Stark shift of 3-oxetanone at 100 kV/cm

Treat 3-oxetanone (SMILES O=C1COC1) as a rigid rotor with principal axes a, b and c, ignoring nuclear spin. Its calculated dipole (B3LYP/def2-SVPD) is 1.01 D along the a axis. With no angular momentum about the field, a state is a function of the field's direction n = (x, y, z) in the frame (a, b, c). In GHz, with its rounded rotational constants, a coupling of 0.5034 per D·kV/cm and L = −i n×∇ on the unit sphere,

H = 12.2 L_x² + 4.95 L_y² + 3.69 L_z² − 50.8x.

Bound its lowest eigenvalue E, and how well 100 kV/cm orients the dipole. All claims are about this model, not about experiment.

Bounds, including derived ones and any figure marked "at least", are rounded outwards (lower ones down, upper ones up). Gaps and percentages come from the printed bounds.

The field term alone gives E ≥ −50.8. To use the kinetic energy, take Barta's bound E ≥ min Hψ/ψ with ψ = exp(k·n). The linear part of this local energy is (8.64k_x − 50.8)x, when k_y = k_z = 0, and the rest is −12.2(n×k)_x² − 4.95(n×k)_y² − 3.69(n×k)_z². Cancelling the linear part, with k ≈ (5.88, 0, 0), proves E ≥ −172, worse than before. The better choice k = (2, 0, 0) has

Hψ/ψ ≈ −33.52x − 14.76y² − 19.8z².

Add 19.81(x² + y² + z² − 1), which is zero, and complete the squares:

19.81(x − 0.846)² + 5.05y² + 0.01z² − 33.99.

Done in exact fractions, this gives E ≥ −33.99.

From above, k = (2.4, 0, 0) has |⟨n⟩| = coth 2|k| − 1/(2|k|) = 0.7918021, with |k| = 2.400000, and energy (0.7918021/2.400000)(4.32·2.4² − 50.8·2.4). Hence E ≤ −32.014.

For a convergent ladder, keep the spherical harmonics up to J, and within the rest replace the field term by its minimum, −50.8. That lowers H and leaves only shell J + 1 coupled; higher shells lie above 3.69(J + 2)(J + 3) − 50.8. At J = 0 the coupled levels solve E = −50.8²/[3(−42.16 − E)], the rest of shell 1 lies at −34.91 and −33.65, and the bound is the least of all these.

J | lower | Ritz (upper) | gap/|E| | time
0 | −58 | 0 | 181% | 5 ms
1 | −45 | −25 | 62% | 5 ms
2 | −33.9 | −31.0 | 9.0% | 6 ms
3 | −32.16 | −32.01 | 0.47% | 7 ms
4 | −32.0915 | −32.0870 | 0.014% | 7 ms
5 | −32.090046 | −32.089965 | 0.00025% | 9 ms
6 | −32.090027 | −32.090025 | 6.2×10⁻⁶% | 10 ms

So the exponentials miss E by 5.9% from below and 0.24% from above, and the ladder passes them at J = 2 and J = 4. Second-order perturbation theory, −(50.8²/8.64)/3 = −99.6, is too low by at least 67. Harmonic libration about the field, with quanta 19.36 and 22.43, gives half their sum less 50.8, or −29.91, too high by at least 2.1.

E is concave in the field, and its slope against the relative field is −50.8⟨cos⟩, for the angle between dipole and field. At 99 and 101 kV/cm it is at least −31.6873 and −32.4933, against at most −32.09002 midway. So (−31.6873 + 32.09002)/0.01 ≤ 50.8⟨cos⟩ ≤ (−32.09002 + 32.4933)/0.01, and for 3-oxetanone ⟨cos⟩ lies in [0.7927, 0.7939]. The next eigenvalue of this H, 8.64 above E without a field, lies in [−4.482631, −4.482612] by the last row's matrices, which is 27.6073 to 27.6075 above it.

Gaps and ratios use the printed bounds unless stated. Intermediate decimals and uncertified values are each rounded from full precision. The comparisons with E use the table's best bounds, which are tighter than the worked exponentials'.